Gap of a frustration-free condensate with 4 modes

N bosons with annihilators a, b, c, d have the Hamiltonian H/N, where H = 2B₁†B₁ + B₂†B₂ + 2B₃†B₃ + 2B₄†B₄ + 2B₅†B₅ + 2B₆†B₆ + 3B₇†B₇ and
B₁ = a² − ac
B₂ = 2a² − bd
B₃ = a² − c²
B₄ = 4ab − d²
B₅ = ad − 2b²
B₆ = b² − bc
B₇ = bd − cd
Bound the least nonzero level Δ as N → ∞.

All bounds are rounded outwards (lower ones down, upper ones up). The percentage width comes from the printed bounds.

H is a sum of positive terms hᵢⱼ, one for each pair of particles. On monomials in the creation operators it acts by differentiation, and is an integer matrix. Two particles: H = [[16,−2,−2,−4,0], [−4,2,0,0,0], [−4,0,4,0,−3], [−4,0,0,4,0], [0,0,−3,0,3]] on a²,ac,bd,c²,cd; H = [[32,−16], [−8,4]] on ab,d²; H = [[2,−8,0], [−4,20,−2], [0,−4,2]] on ad,b²,bc. So a pair term has norm 36.

Upper bounds. A condensate φ on which every B vanishes has zero energy. Move one boson to an eigenvector of the weighted sum of ∇B∇Bᵀ/|φ|². That state is an eigenstate of H/N up to an error of order 1/√N, so each nonzero eigenvalue x is at least Δ. For example, by amplitudes a:b:c:d,
1:1:1:2 has [[66,8,−10,−32], [8,82,−14,−38], [−10,−14,24,0], [−32,−38,0,35]]/7, x(49x³ − 1449x² + 12156x − 27364) = 0, so Δ ≤ 3.627.

Lower bounds. H² sums products of pair terms that coincide (≥ 0), share one particle (T) or are disjoint (R ≥ 0). If T + tR ≥ κH for n particles and some fixed t, averaging over the n-subsets of N particles gives T + tR(n − 3)/(N − 3) ≥ κH(N − 2)/(n − 2). For large N the left side is at most H², so Δ ≥ κ/(n − 2).

Lower bounds on Δ as n grows. Knabe's version uses only the n-particle gap ε and the pair term's norm, and the other columns are κ/(n − 2):
n | largest matrix | gap ε of H ≥ | Knabe (ε − 36)/(n − 2) | t = 0 | t = 1 | t = 100 | seconds
3 | 20 | 0.513 | none | fails (≈ −8.7) | fails (≈ −8.7) | fails (≈ −8.7) | 0.02
4 | 35 | 1.409 | none | fails (≈ −5.5) | fails (≈ −4.2) | 1.37 | 0.03
5 | 56 | 2.757 | none | fails (≈ −3.9) | fails (≈ −2.3) | 3.50 | 0.03
7 | 120 | 6.646 | none | fails (≈ −2.2) | fails (≈ −0.53) | 3.587 | 0.06
10 | 286 | 15.17 | none | fails (≈ −1.2) | 0.754 | 3.605 | 0.3

So 3.605 ≤ Δ ≤ 3.627, a width of 0.61% of the upper bound. A worst state (uncertified) at n = 10, t = 100 has mean composition 13:13:21:53%, against 14.3:14.3:14.3:57.1% for the best condensate above.